The vertical singlet–triplet gap of nitrosobenzene, by partitioning

Nitrosobenzene, C₆H₅NO, has the SMILES O=Nc1ccccc1, whose order numbers its heavy atoms. It is held planar, with these (y, z) in Å: O1 (0.37, 3.23), N2 (−0.58, 2.47), C3 (−0.24, 1.07), C4 (1.08, 0.59), C5 (1.29, −0.79), C6 (0.21, −1.67), C7 (−1.10, −1.19), C8 (−1.33, 0.19). Hydrogens lie on the outer bisectors, with C–H = 1.09 Å. Ĥ is the Coulomb Hamiltonian of 8 π electrons (48 more are frozen) in 8 orbitals: π₁² π₂² π₃² π₄² of Hartree–Fock (RHF) in cc-pVDZ, and the 4 virtual π combinations closest to the STO-3G space. Its rounded integrals define a finite-basis problem, not the continuum one. Energies are in mEh, with totals counted from E(RHF) = −359.373 Eh. The Fock levels are π₁ −597 (41% on O1), π₂ −511, π₃ −358 (28% on C5), π₄ −355 (33% on C7), π₅ 121 (33% on N2), π₆ 219 (26% each on C5 and C8), π₇ 264 (25% on C6) and π₈ 451. Percentages are uncertified weights of orbitals on atoms and, below, of vectors in excitations i → a of the RHF determinant (only the largest are listed). The active orbitals are then relaxed to minimize the mean energy of the two states below (CASSCF), and keep their names.

Bound G = E(triplet) − E(singlet) between the lowest states of each spin in these orbitals (labels in Cs), from growing sets of perturbatively selected configurations. Bounds are rounded outwards. Widths are taken from the printed bounds; other table entries, intermediate steps and diagnostics use unrounded values.

As an exception, the bounds on G come from the printed bounds on the two energies. The Ritz bound U is rounded up.

Each set starts from the heaviest configuration in its spin's lowest state, as found by an untimed diagonalization. The kept configurations give a Ritz bound U, with residual r. Replacing Ĥ's block among the others by anything smaller gives a lower bound, as a small Schur complement. Two choices are a flat floor q, and a scaled diagonal U + κ(D − U), with D each configuration's mean energy. The best q and κ are found from that whole block, and proved by Cholesky factorizations. For small r, the scaled bound is usually about U − e₂/κ, where e₂ = Σr²/(D − U) is the second-order correction.

The singlet (1764 ¹A′ states) starts from RHF's occupations. Its largest second-order terms are 13.1 (π₁² → π₅²), 8.16 (π₃ π₄ → π₆ π₇) and 7.16 (π₄² → π₆²). With a residual norm of 290.95 and q = 57, the flat bound is 30.36 − √(26.64² + 290.95²) ≈ −261.9.
kept | ms | U | ‖r‖ | q | flat bound | e₂ | κ | scaled bound | state that limits κ
1 | 2300 | 3.8 | 291 | 57 | −261.9 | 101 | 0.10 | −246.7 | 16% π₃ → π₆
7 | 8100 | −27.8 | 253 | 60 | −243.4 | 65.6 | 0.15 | −217.9 | 16% π₃ → π₆
29 | 8800 | −68.0 | 199 | 66 | −246.8 | 36.7 | 0.22 | −201.8 | 16% π₃ → π₆
107 | 3100 | −102.5 | 124 | 161 | −182.2 | 9.96 | 0.38 | −137.1 | 21% π₃ → π₆
312 | 3200 | −111.4 | 81.1 | 323 | −131.3 | 3.70 | 0.48 | −120.4 | 3.1% π₁ π₂² → π₅ π₆ π₈
794 | 5400 | −115.6 | 35.3 | 409 | −118.8 | 0.602 | 0.61 | −116.8 | 6.7% π₁ π₂² → π₅ π₆ π₈
With 312 kept, the scaled bound is 4.0 under the uncertified −116.359, and the flat one 15. Plain U − e₂ is no bound: with 1 kept it gives −97.2, above that −116.359.

The triplet (2352 ³A′ states) starts from π₃ → π₅. Left outside is a state that is 33% π₄ → π₅, too low for a useful κ. With a residual norm of 268.53 and q = 30, the flat bound is 117.78 − √(87.78² + 268.53²) ≈ −164.8.
kept | ms | U | ‖r‖ | q | flat bound | e₂ | κ | scaled bound | state that limits κ
1 | 8100 | 205.6 | 269 | 30 | −164.8 | – | – | – | 33% π₄ → π₅
7 | 3700 | 147.5 | 280 | 146 | −145.9 | – | – | – | 29% π₂ → π₆
36 | 12000 | 90.3 | 236 | 160 | −133.0 | 57.4 | 0.13 | −106.4 | 31% π₂ → π₆
131 | 15000 | 55.4 | 189 | 198 | −105.9 | 31.9 | 0.26 | −55.2 | 34% π₂ → π₆
400 | 9200 | 26.6 | 133 | 287 | −57.8 | 12.4 | 0.42 | −9.8 | 13% π₃ π₄ → π₆²
1058 | 14000 | 13.2 | 63.8 | 307 | −9.7 | 2.24 | 0.55 | 8.5 | 50% π₂ → π₆
With 400 kept, the scaled bound is 20 under the uncertified 10.420, and the flat one 68. Plain U − e₂ is no bound: with 36 kept it gives 32.9, above that 10.420. Ignoring the signs outside the kept 400, as Gershgorin's discs do, would cut κ from 0.42 to −1.35.

Row by row, with the better lower bound, G lies in [−168.6, 452.3], [−118.1, 365.4], [−38.4, 292.1], [47.3, 192.5], [101.6, 147.0] and [124.1, 130.0]. The last is [3.37, 3.54] eV, with a width of 4.7% of the uncertified |G| = 126.8 mEh. In this space the singlet is lower, as row 4 is the first to show.

Varying N2–C3 (moving its two sides rigidly), with new orbitals and about 45% kept:
N2–C3 | singlet | energy | triplet | energy | G
1.30 Å | ¹A′, 82% RHF's occupations | [−102.2, −100.8] | ³A′, 52% π₄ → π₅ | [5.8, 9.9] | [106.6, 112.1]
1.44 Å | ¹A′, 82% RHF's occupations | [−116.8, −115.6] | ³A′, 26% π₃ → π₅ | [8.5, 13.2] | [124.1, 130.0]
1.60 Å | ¹A′, 83% RHF's occupations | [−103.99, −103.32] | ³A′, 25% π₄ → π₆ | [31.1, 34.3] | [134.42, 138.29]
1.70 Å | ¹A′, 83% RHF's occupations | [−89.33, −88.83] | ³A′, 31% π₄ → π₆ | [48.1, 50.8] | [136.93, 140.13]

So G rises at each step up to 1.60 Å.